Rotational levels of ⁶⁴Zn¹²⁷I up to J = 80

For the ²Σ⁺ state of ⁶⁴Zn¹²⁷I, with electron spin ignored, let ρ = r/(2.519 Å) > 0 be the scaled bond length and z = 1 − 1/ρ. At rotational quantum number J, in cm⁻¹,

H_J = 0.06249(−d²/dρ² + J(J + 1)/ρ²) + V, V = 195400z² − 263000z³ − 261000z⁴ − 2278000z⁵ + 19000000z⁶.

The constant B = 0.06249 belongs to the reduced mass 42.513 u. V was fitted to CCSD(T)/def2-TZVPP energies from 2.33 to 2.89 Å (rms error 1 cm⁻¹ about its unrounded minimum) and made to keep a single well outside that range; the rounded numbers define H_J.

Bound the lowest eigenvalue E(J) for J ≤ 80, and the rotational constant B₀ = 0.06249⟨1/ρ²⟩ of the J = 0 state. All claims are about this model, not about experiment.

Bounds, including the coefficients of linear ones, the range of B₀'s percentage change and any figure marked "at least", are rounded outwards (lower ones down, upper ones up). Gaps and percentages come from the printed numbers.

By Sturm's theorem V ≥ 144440z² for all z < 1. The right side is Kratzer's potential, 144440/ρ² − 288880/ρ + 144440. Its 1/ρ² term joins the centrifugal one, leaving a Coulomb problem at any J. With g = 144440/0.06249 = 2311409.83 and n = ½ + √(g + (J + ½)²),

E(J) ≥ 144440·(1 − g/n²).

At J = 0, n = 1520.832225 and E ≥ 94.9; at J = 80, n = 1522.961847 and E ≥ 498.3. The curve 144000z², also under V and with its own g = 2304368.70, gives a lower bound β on the next level when n is raised by 1.

Trial functions ρ^p exp(−bρ) have rational moments. For J = 0 take p = 1766 and b = 1764, so that (3532 − k)⟨zᵏ⁺¹⟩ = (4 − 2k)⟨zᵏ⟩ + k⟨zᵏ⁻¹⟩ and ⟨z⟩ = 0.00113, ⟨z²⟩ = 0.000283847, ⟨z³⟩ = 6.416×10⁻⁷, ⟨z⁴⟩ = 2.41×10⁻⁷, ⟨z⁵⟩ = 4.54×10⁻¹⁰ and ⟨z⁶⟩ = 3.41×10⁻¹⁰. The kinetic energy is 0.06249·1764²/3531 = 55.0694 and ⟨V⟩ = 55.4638 − 0.1688 − 0.0629 − 0.0010 + 0.0065. The sum ε, rounded up below, is an upper bound, and with the variance σ² Temple's lower bound is ε − σ²/(β − ε).

J | Kratzer's bound | p | b | ε | σ² | β | Temple's bound
0 | 94.9 | 1766 | 1764 | 110.307 | 9.89 | 284.1 | 110.250
20 | 121.1 | 1765.3 | 1763 | 136.497 | 9.92 | 310.3 | 136.439
40 | 197.2 | 1762.95 | 1760 | 212.531 | 9.98 | 386.2 | 212.473
60 | 323.1 | 1764.1 | 1760 | 338.293 | 9.90 | 511.8 | 338.235
80 | 498.3 | 1759.7 | 1754 | 513.588 | 9.99 | 686.7 | 513.529

At J = 80 the gap between the bounds, relative to the rotational energy 403.3, is 3.8% with Kratzer's curve (200 ms) and 0.015% with Temple's (70 ms, given β). Mixing in the powers ρ^(p−2) to ρ^(p+2) gives [513.571866, 513.571892], or 6.4×10⁻⁶% (4 ms, given β, p and b), and with ρ^(p−4) to ρ^(p+4) the gap is 2.5×10⁻⁷% (9 ms). Those nine functions give 110.291931 ≤ E(0) ≤ 110.291932, 136.481495 ≤ E(20) ≤ 136.481496, 212.515837 ≤ E(40) ≤ 212.515838, 338.277518 ≤ E(60) ≤ 338.277519 and 513.571887 ≤ E(80) ≤ 513.571888.

H_J is linear in λ = J(J + 1), so E is a minimum of linear functions and concave in λ. It lies above the chord from λ = 0 to 6480, and below the line given by the J = 0 trial function, whose ⟨1/ρ²⟩ is 3528²/(3532·3531). For all 81 values of J at once,

110.291 + 0.0622345λ ≤ E(J) ≤ 110.307 + 0.0623662λ.

At J = 40 (λ = 1640) this reads 212.35558 ≤ E ≤ 212.587568. The chord loses 0.16 there, against 15 for Kratzer's curve.

B₀ is the slope at λ = 0, so it lies between the slopes of the chords on either side. The operator is just as well defined for the unphysical λ = ±¼. Thirteen functions give E ≥ 110.2763405854 at λ = −¼, E ≤ 110.2919317169 at 0 and E ≥ 110.3075228457 at ¼, so 0.062364515 ≤ B₀ ≤ 0.062364526. Zero-point motion thus changes the rotational constant of ⁶⁴Zn¹²⁷I by −0.2009% to −0.2007%. Dunham's first-order estimate, with ω = 2√(0.06249·195400) and a₁ = −263000/195400 − 2, is B + 3B²(1 + a₁)/ω = 0.06236564, too high by at least 1.1×10⁻⁶.

Concavity also makes the rigid rotor E(0) + B₀λ an upper bound. Its certified excess, beside the usual centrifugal estimate (0.06249²/195400)λ², is:

J | excess | estimate
20 | [0.0035313, 0.0035380] | 0.00352529
40 | [0.053897, 0.053918] | 0.053751
60 | [0.268536, 0.268580] | 0.267706
80 | [0.842100, 0.842174] | 0.83916

At J = 80 the estimate is too low by at least 0.0029.

Gaps and ratios use the printed bounds unless stated. Intermediate decimals and uncertified values are each rounded from full precision.